Exact dimer ground states of a spin-½ chain with two dimers per cell

Each cell n ∈ ℤ has spins aₙ, bₙ, cₙ and dₙ of length ½ (ħ = 1), in that order. With Tₙ = aₙ + bₙ and Uₙ = cₙ + dₙ,

H = D + λV, D = Σₙ [0.5 Tₙ² + Uₙ²], V = Σₙ [cₙ·Tₙ + aₙ₊₁·Tₙ + dₙ·Uₙ₊₁ + bₙ·Uₙ].

Singlets on these dimers have energy 0. Bracket the range −λ₋ ≤ λ ≤ λ₊ in which no state is lower.

Bounds are rounded outwards (lower ones down, upper ones up). Percentages come from the printed bounds.

If C is a spin, or a sum of spins, outside a dimer of total spin T, and has length at most ℓ, then −r T²/2 ≤ C·T ≤ ℓ T²/2, with r = 1 for ℓ = ½ and ℓ + 1 otherwise, the triplet being the worst case. H ≥ 0 as long as each dimer's term in D pays for its terms in λV.

For λ > 0, the terms of V, grouped by dimer, obey (cₙ + aₙ₊₁)·Tₙ ≥ −2 Tₙ²/2 and (dₙ₋₁ + bₙ)·Uₙ ≥ −2 Uₙ²/2, so λ₊ ≥ 1/2. H is also the sum of the translates of

0.25 T₁² + 0.25 T₂² + 0.3 U₁² + 0.7 U₂² + λ[0.3 c₁·T₁ + 0.7 c₂·T₂ + 0.6 a₂·T₁ + 0.4 a₃·T₂ + d₁·U₂ + 0.4 b₁·U₁ + 0.6 b₂·U₂],

which on a₁…a₃ first turns negative at |λ| = 0.7509 for total spin ½, 0.9178 for 3/2, 1.5447 for 5/2 and 7.9813 for 7/2 (and no sooner for any other), so λ₊ ≥ 0.75.

Any state with ⟨λV⟩ < 0 wins once |λ| > ⟨D⟩/|⟨V⟩|. Trial states that gained little or nothing are left out. As a product state that repeats every cell, couple b₁ with a₂ to a singlet, so that ⟨b₁·a₂⟩ = −3/4; likewise c₁ with d₁. Per cell this has ⟨D⟩ = 3/4 and ⟨V⟩ = −3/4, so λ₊ ≤ 1. The best state of a finite run, with singlets elsewhere, gives λ₊ ≤ 0.9388 on a₁…d₂ (total spin 0), 0.8906 on a₁…b₃ (0) and 0.8799 on c₁…b₄ (0). Matrix-product states of bond dimension χ give λ₊ ≤ 1.3304/1.6625 ≤ 0.8003 (χ = 8) and 1.0849/1.3794 ≤ 0.7866 (χ = 16). The shares printed above for a₁…a₃ are rounded, so its optimized bound below is higher. Sharing each term among its copies in a cluster, equally or optimally, gives these lower bounds on λ₊:

best cluster tried of each length | equal shares | optimized | short of 0.7866 by | time
d₁…a₃ | 0.698 | 0.698 | 11% | 0.03 s
c₁…a₃ | 0.602 | 0.7089 | 9.9% | 0.03 s
a₁…d₂ | 0.675 | 0.7149 | 9.1% | 0.06 s
a₁…a₃ | 0.732 | 0.751 | 4.5% | 0.09 s
d₁…a₄ | 0.731 | 0.755 | 4.0% | 0.2 s
c₁…a₄ | 0.667 | 0.760 | 3.4% | 0.8 s
a₁…d₃ | 0.712 | 0.769 | 2.2% | 5 s

So 0.769 ≤ λ₊ ≤ 0.7866. The lower bound comes from the row a₁…d₃, and the upper from the state with χ = 16, by separate certificates that are not printed.

For λ < 0, the terms of −V, grouped by dimer, obey −(cₙ + aₙ₊₁)·Tₙ ≥ −Tₙ²/2 and −(dₙ₋₁ + bₙ)·Uₙ ≥ −Uₙ²/2, so λ₋ ≥ 1. H is also the sum of the translates of

0.5 T₂² + U₂² + λ[c₂·T₂ + a₃·T₂ + d₁·U₂ + b₂·U₂],

which on d₁…a₃ first turns negative at |λ| = 1.4364 for total spin 1, 1.3124 for 2 and 1.5000 for 3 (and no sooner for any other), so λ₋ ≥ 1.312.

As a product state that repeats every cell, point a₁, b₁, c₁, d₁ up. Per cell this has ⟨D⟩ = 3 and ⟨V⟩ = 2, so λ₋ ≤ 3/2. Finite runs give λ₋ ≤ 1.4781 on c₁…b₄ (total spin 1). Matrix-product states give λ₋ ≤ 1.28888/0.91019 ≤ 1.4161 (χ = 8) and 1.03982/0.74120 ≤ 1.4029 (χ = 16). Clusters give these lower bounds on λ₋:

best cluster tried of each length | equal shares | optimized | short of 1.4029 by | time
d₁…a₃ | 1.312 | 1.312 | 6.5% | 0.02 s
c₁…a₃ | 1.118 | 1.317 | 6.1% | 0.03 s
a₁…d₂ | 1.055 | 1.343 | 4.3% | 0.05 s
a₁…a₃ | 1.294 | 1.351 | 3.7% | 0.07 s
d₁…a₄ | 1.341 | 1.355 | 3.4% | 0.2 s
c₁…a₄ | 1.219 | 1.357 | 3.3% | 0.8 s
a₁…d₃ | 1.165 | 1.363 | 2.8% | 5 s

So 1.363 ≤ λ₋ ≤ 1.4029. The lower bound comes from the row a₁…d₃, and the upper from the state with χ = 16, by separate certificates that are not printed.